Consistent marginals for the spin-½ Heisenberg bond-alternating chain

Each cell n ∈ ℤ has spins aₙ and bₙ of length ½ (ħ = 1), and

H = Σₙ [−aₙ·bₙ + 0.75 bₙ·aₙ₊₁].

Bound the ground-state energy per cell, e, by requiring a cluster's density matrix to look translation invariant.

Gaps and percentages come from the printed, rounded numbers, unless stated otherwise.

On the consecutive sites a₁, b₁, a₂, b₂, a₃, b₃ (written a₁…b₃), sharing each term equally among its copies gives

K = −(1/3) (a₁·b₁ + a₂·b₂ + a₃·b₃) + (3/8) (b₁·a₂ + b₂·a₃),

whose translates add up to H. The sectors of K begin at −0.649 for total spin 0 (5 multiplets), −0.663005 for 1 (9), −0.390 for 2 (5) and −0.0625 for 3 (1). So e ≥ −0.66301 (bounds are verified and rounded outwards). Averaged over translations, the true state has the same reduced density matrix (marginal) on a₁…b₂ and a₂…b₃, and minimizing ⟨K⟩ under that condition raises the bound to −0.65852. To see what matters, each row below requires one more operator to have the same mean on all its copies in the cluster. Each was picked for its gain and simplicity, from up to 13 tried at that step. Any last rows that gained almost nothing are left out.

operator | copies' means in the previous optimal density matrix | e ≥ | part of the full gain so far
aₙ·bₙ | 0.184, 0.138, 0.184 | −0.65892 | 91%

The multipliers of these conditions add terms that cancel between translates. Rounded, they give the certificate

K′ = −0.25 a₁·b₁ − 0.5 a₂·b₂ − 0.25 a₃·b₃ + 0.375 b₁·a₂ + 0.375 b₂·a₃.

The sectors of K′ begin at −0.645 for total spin 0, −0.6589404 for 1, −0.397 for 2 and −0.0625 for 3. So e ≥ −0.65895. The last row's −0.65892 uses the multipliers before rounding, and the full −0.65852 uses all the conditions, in separate certificates.

On a₁…a₄, equal shares give −0.6708, and equal marginals on a₁…a₃ and a₂…a₄ give −0.6575.

operator | copies' means in the previous optimal density matrix | e ≥ | part of the full gain so far | lost if only this row is dropped (from unrounded values)
(bₙ·aₙ₊₁)(bₙ₊₁·aₙ₊₂) | 0.440, 0.502 | −0.6594 | 86% | under 0.1%
bₙ·aₙ₊₁ | −0.648, −0.648, −0.673 | −0.6584 | 93% | 6%
aₙ·bₙ | 0.174, 0.161, 0.163 | −0.6577 | 98% | 5%

Rounded, the multipliers of these conditions give

K″ = −0.25 a₁·b₁ − 0.45 a₂·b₂ − 0.3 a₃·b₃ + 0.35 b₁·a₂ + 0.35 b₂·a₃ + 0.05 b₃·a₄ − 0.05 (b₁·a₂)(b₂·a₃) + 0.05 (b₂·a₃)(b₃·a₄).

The sectors of K″ begin at −0.65792 for total spin ½, −0.647 for 3/2, −0.366 for 5/2 and −0.0625 for 7/2. So e ≥ −0.6580. The last row's −0.6577 uses the multipliers before rounding, and the full −0.6575 uses all the conditions, in separate certificates.

Matrix-product states of bond dimension χ give e ≤ −0.605 (χ = 2), −0.65461 (χ = 4), −0.65496 (χ = 8) and −0.65497 (χ = 16 to 32). The best product state found has −0.43750, so the correlation energy is about 0.21747. The table's three lower bounds impose no condition, equal means for the terms of H, and equal marginals. The gap from the third to −0.65497 is given relative to the correlation energy.

best cluster tried of each length | states | no condition | terms of H | marginals | gap | time
a₁b₁a₂ | 8 | −0.698 | −0.698 | −0.698 | 20% | 0.3 s
a₁…b₂ | 16 | −0.698 | −0.698 | −0.698 | 20% | 0.03 s
a₁…a₃ | 32 | −0.679 | −0.667 | −0.667 | 5.5% | 0.04 s
a₁…b₃ | 64 | −0.66301 | −0.65892 | −0.65852 | 1.6% | 0.06 s
a₁…a₄ | 128 | −0.6708 | −0.6577 | −0.6575 | 1.2% | 0.08 s
a₁…b₄ | 256 | −0.6627 | −0.6576 | −0.6575 | 1.2% | 0.1 s
a₁…a₅ | 512 | −0.667 | −0.65596 | −0.65539 | 0.19% | 0.2 s
a₁…b₅ | 1024 | −0.6598 | −0.65540 | −0.65526 | 0.13% | 0.7 s
a₁…a₆ | 2048 | −0.6645 | −0.65532 | −0.65521 | 0.11% | 4 s

Hence −0.65521 ≤ e ≤ −0.65497. The lower bound comes from the marginals on a₁…a₆, by a separate certificate that is not printed. On a₁…a₆, operators outside H close 31% of the gap left at −0.65532.

uncertified mean | optimum on 6 spins | on 11 | trial state
aₙ·bₙ | 0.165 | 0.159 | 0.159
bₙ·aₙ₊₁ | −0.658 | −0.661 | −0.662

The optimum has entropy 1.58 bits on a₁…b₃ but 1.97 on a₁…b₂, a drop that no translation-invariant state can have. On a₁…a₆ the drop is 0.32 bits.

With coefficient g on O = bₙ·aₙ₊₁, equal marginals within a₁…a₅ and freshly optimized trial states with χ ≤ 16 give:

g | e ≥ | e ≤ | product state | gap | ⟨O⟩ at the optimum | in the trial state
0.375 | −0.4239 | −0.4228 | −0.3438 | 1.4% | −0.558 | −0.560
0.75 | −0.65539 | −0.65497 | −0.43750 | 0.19% | −0.661 | −0.662
1.125 | −0.91179 | −0.91161 | −0.53125 | 0.047% | −0.701 | −0.701
1.5 | −1.178545 | −1.178470 | −0.625000 | 0.014% | −0.720 | −0.720
2.25 | −1.725007 | −1.724985 | −0.812500 | 0.0024% | −0.735 | −0.735